Three electrons on a sphere around a monopole

Three electrons move on a continuous sphere of radius R = 3 bohr, pierced evenly by four flux quanta (all Landau levels, no Zeeman term). In units of R and ħ²/mR², and with kinetic momenta π, H = Σ½πᵢ² + ΣV over three pairs, with V = 3/r along the chord r. E is the lowest level with S = 1/2, L = 3.

Bounds are rounded outwards (lower ones down, upper ones up). Gaps come from the printed numbers.

Shells l = 2, 3, 4, 5, … have energies 1, 4, 8, 13, … This symmetry first occurs in the configuration (2)³, and has 1, 5, 5, 4, 2, 10, 3, … multiplets at kinetic energies 3, 6, 9, 10, 12, 13, 15, … So r ≤ 2 gives E ≥ 3 + 3 × 1.5 = 7.5.

In Legendre polynomials 1/r = ΣPₖ and r = 4/3 − (4/5)P₁ − (4/21)P₂ − (4/45)P₃ − (4/77)P₄ − … By exchange symmetry and angular momentum J, that state and the first of some other symmetries have these numbers of pairs.
pair | J | ⟨1/r⟩ = ⟨P₀⟩ + ⟨P₁⟩ + … | ⟨r⟩ | S = 1/2, L = 3 | S = 3/2, L = 3 | S = 1/2, L = 4 | S = 3/2, L = 1
(2)², antisymmetric | 1 | 1 − 5/9 + 1/7 + 0 − 1/189 = 110/189 | 520/297 | 6/5 | 3/5 | 0 | 8/5
(2)², antisymmetric | 3 | 1 + 0 − 8/49 − 5/196 − 1/1764 = 715/882 | 2210/1617 | 3/10 | 12/5 | 3/2 | 7/5
(2)², symmetric | 2 | 1 − 1/3 − 3/49 + 2/49 + 1/441 = 286/441 | 2600/1617 | 3/7 | 0 | 5/7 | 0
(2)², symmetric | 4 | 1 + 4/9 + 4/49 + 1/196 + 1/15876 ≈ 1.5312 | 0.96177 | 15/14 | 0 | 11/14 | 0
For S = 1/2, L = 3, first order is 3 + 3 × (0.6984 + 0.2432 + 0.2779 + 1.6406), so E ≤ 11.581. Bazley's V ≥ Π(ΠV⁻¹Π)⁻¹Π, with Π projecting on this configuration, puts 1/⟨r⟩ for ⟨1/r⟩, giving 3 + 3 × (0.6854 + 0.2195 + 0.2665 + 1.1140) ≈ 9.856, but the untouched levels start at 6, so only that much is proved.

Projecting V + c on all products under a kinetic cut leaves the others above cut − 3c. For example 1/(V + 9.2) ≈ 0.0846 − 0.0149P₁ − 0.0104P₂ − 0.00778P₃ − … Against Rayleigh–Ritz there, relative to the Coulomb shift 7.20:
cut | multiplets | c | lower | upper | gap | time
9 | 6 | 0 | 9.000 | 10.509 | 21% | 30 ms
13 | 17 | 0.9 | 10.126 | 10.259 | 1.8% | 30 ms
17 | 36 | 2.2 | 10.150 | 10.228 | 1.1% | 0.13 s
25 | 81 | 4.9 | 10.168 | 10.211 | 0.60% | 0.39 s
38 | 183 | 9.2 | 10.177 | 10.204 | 0.38% | 2.1 s
At the last cut c = 0 would give 10.165. Altogether 10.177 ≤ E ≤ 10.204. In the trial state's main configurations, the projected (and trial) state has weight 0.823 (0.809) in (2)³, 0.148 (0.158) in (2)²(3), 0.023 (0.025) in (2)(3)², 0.004 (0.004) in (2)²(4) and 0.002 (0.003) in (2)(3)(4), and its pairs average P₁ ≈ −0.241 (−0.244), P₂ ≈ −0.004 (−0.007) and P₃ ≈ −0.032 (−0.033).

The same method encloses those other symmetries' lowest levels.
symmetry | first in | first order | lowest level | against E
S = 3/2, L = 3 | (2)³ | 3 + 3 × (0.3492 + 1.9456) ≈ 9.884 | [9.5564, 9.5589] | 0.6181 to 0.6476 below
S = 1/2, L = 4 | (2)³ | 3 + 3 × (1.2160 + 0.4632 + 1.2031) ≈ 11.647 | [10.306, 10.328] | 0.102 to 0.151 above
S = 3/2, L = 1 | (2)³ | 3 + 3 × (0.9312 + 1.1349) ≈ 9.198 | [9.0498, 9.0517] | 1.1253 to 1.1542 below